The first electron miniband of a CdTe/CdMgTe superlattice with two layers in 6.8 nm

At zero in-plane momentum, an electron's envelope u(z) has H = −(d/dz) p (d/dz) + V, with p = (38.1/m) meV nm² for a relative mass m. These model layers repeat without end:

layer | material | d (nm) | V (meV) | m
1 | Cd0.7Mg0.3Te | 0.8 | 360 | 0.12
2 | CdTe | 6 | 0 | 0.1

Enclose miniband 1 for all Bloch vectors, in meV.

All bounds are rounded outwards (lower ones down, upper ones up). Widths, gaps and percentages come from the printed bounds.

A free (Neumann) cut lets u jump, so it can only lower the levels. A hard (Dirichlet) one forces u = 0, and can only raise them. Neither leaves any dependence on the Bloch vector. Cutting all two interfaces leaves boxes with levels V + p(jπ/d)², from j = 0 if free and j = 1 if hard. Here p ≈ 317.5, 381.0 and pπ²/d² ≈ 4896, 104.5. Rounded outwards, the free levels start 0, 104 and the hard ones 105, 418.

Each level is certified by a count. A layer's solution with end values u and w gives ⟨H − E⟩ = a(u² + w²) − 2buw, where q = √(|E − V|/p), a = pq cot qd and b = pq/sin qd (hyperbolic if E < V). Adding these forms gives an exact Schur complement, a cyclic matrix in which neighbouring interfaces couple by −b (the last by +b if u is antiperiodic). So the levels below E number Σ ⌊qd/π⌋, over layers with E > V, plus that matrix's negative pivots (Wittrick–Williams).

By Floquet theory the bottom of miniband 1 is the first periodic level. At E = 30.9, with p and q unrounded in the later columns:

layer | E − V | q | qd | a | b
1 | −329.1 | 1.0181 | 0.814 | 480.98 | 356.17
2 | 30.9 | 0.2848 | 1.709 | −15.06 | 109.54

From the interface before layer 1, the diagonal is 465.92, 465.92 and the corner entry −465.71. These rounded entries have pivots 466, 0.42, of the same signs as the exact ones, so the count is 0 + 0 = 0 and the bottom is above 30.9.

The top of miniband 1 is the first antiperiodic level. At E = 78.9:

layer | E − V | q | qd | a | b
1 | −281.1 | 0.9409 | 0.753 | 469.15 | 361.73
2 | 78.9 | 0.4551 | 2.730 | −397.62 | 433.78

From the interface before layer 1, the diagonal is 71.53, 71.53 and the corner entry 72.05. These rounded entries have pivots 71.5, −1.0, of the same signs as the exact ones, so the count is 0 + 1 = 1 and the top is below 78.9.

Bisecting on the same count gives the levels for each choice of cut:

cut at | bottom ≥ | top ≤ | excess over the last row's width | time
every interface | 0 | 105 | 119% | –
middle of layer 1 only | 30.93 | 78.89 | none to these digits | 47 ms on average
middle of layer 2 only | 30 | 152 | 154% | –
no cut | 30.93 | 78.89 | – | 15 ms

With no cut, the bottom is also at most 30.94 and the top at least 78.88, so the width lies in [47.94, 47.96]. Miniband 2 starts in [151.81, 151.82], so the gap above lies in [72.92, 72.94].